Delsarte–Yudin bounds for 29 axes on ℝP³ with the flat-topped repulsion exp(−(r/0.7)⁸)

N = 29 undirected axes in ℝ⁴ act as classical particles. Two at an angle θ have the distance r = sin θ. (As unit quaternions they are orientations of a rigid body, and θ is half the rotation angle.) The energy E sums exp(−(r/0.7)⁸) over all 406 pairs, and E₀ is its minimum. Particles may coincide.

Bounds are rounded outwards (lower ones down, upper ones up). Gaps and the slack on the trial come from the printed bounds, and shares of the slack are rounded so that they add up.

Write exp(−(r/0.7)⁸) as f(t), with t = cos²θ. The zonal polynomials of ℝP³ are P₁ = (4t − 1)/3, P₂ = (16t² − 12t + 1)/5, P₃ = (64t³ − 80t² + 24t − 1)/7, P₄ = (256t⁴ − 448t³ + 240t² − 40t + 1)/9, P₅ = (1024t⁵ − 2304t⁴ + 1792t³ − 560t² + 60t − 1)/11, … By the addition theorem, each structure factor S_k = 1 + (2/29) Σ_pairs P_k(t) is a sum of squares. For h = Σ c_k P_k,
E = 420.5 c₀ − 14.5 h(1) + Σ_pairs (f − h) + 14.5 Σ_(k≥1) c_k S_k,
so E₀ ≥ 420.5 c₀ − 14.5 h(1) if h ≤ f and c₁, c₂, … ≥ 0. Numerically f = 0.157 + 0.823 P₁ + 0.527 P₂ − 0.384 P₃ − 0.390 P₄ + 0.173 P₅ + 0.208 P₆ + … The negative P₃ term rules out h = f.

Linear programs find h, and interval arithmetic proves h ≤ f. The dual optimum (uncertified) gives a particle w partners at each contact point t, and its first negative S_k shows the least degree worth trying next.
degree | t (w) with w ≥ 0.01 | f(t) | lower bound | next S_k ≤ −0.002 (k ≤ 20) | seconds
1 | 0.223 (28) | 0.002 | 0.7 | S₂ = −3.9 | 0.05
2 | 0 (10.3), 0.316 (16.8), 1 (0.95) | 3×10⁻⁸, 0.022, 1 | 19.23 | S₅ = −0.76 | 0.02
5 | 0.013 (10.8), 0.314 (16.2), 1 (1) | 7×10⁻⁸, 0.021, 1 | 19.92 | – | 0.06

The best of 300 descents puts the particles on 12 sites, to within r = 0.02: 5 sites holding 3 and 7 sites holding 2. Between sites t runs from 0 to 0.259. Its S_k start 0.064, 0.16, 4.2, 3.3, 0.12, 4.6. Its verified energy gives 19.92 ≤ E₀ ≤ 23.14. Relative to the upper bound, the gap is 97% at degree 1, 17% at 2 and 14% at 5.

A short certificate is exactly
h = 0.0817 + 0.461 P₁ + 0.389 P₂ + 0.068 P₅,
with h ≤ f proved on 10 subintervals. It has h(1) = 0.9997 against f(1) = 1, so E₀ ≥ 19.85. Its slack on the trial is 3.29. From unrounded values, the S_k supply 43.6% of that, including S₁ (13.1%), S₂ (26.7%) and S₅ (3.8%). The table shares out the rest, assigning the trial's pairs to the nearest local minimum of f − h.
t | P₁, P₂, P₅ | f | h | pairs | share of slack
0.013 | −0.316, 0.169, −0.028 | 7×10⁻⁸ | −2×10⁻⁵ | 106 | 1.1%
0.314 | 0.085, −0.238, −0.106 | 0.0215 | 0.0212 | 278 | 55.1%
1 | 1, 1, 1 | 1.0000 | 0.9997 | 22 | 0.2%

The same h gives E₀ ≥ 0.04085N² − 0.49985N for every N.
N | lower | trial's sites × occupancy | upper
27 | 16.28 | 3×3 + 9×2 | 19.00
28 | 18.03 | 4×3 + 8×2 | 21.06
29 | 19.85 | 5×3 + 7×2 | 23.14
30 | 21.76 | 6×3 + 6×2 | 25.22
31 | 23.76 | 7×3 + 5×2 | 27.31

Must particles come close? If all pairs have r ≥ r₀, h ≤ f is only needed there, and degree 20 gives E ≥ 20.45 for r₀ = 0.1, E ≥ 22.20 for r₀ = 0.2 and E ≥ 25.16 for r₀ = 0.3. The last exceeds the upper bound, so every ground state has a pair with r < 0.3.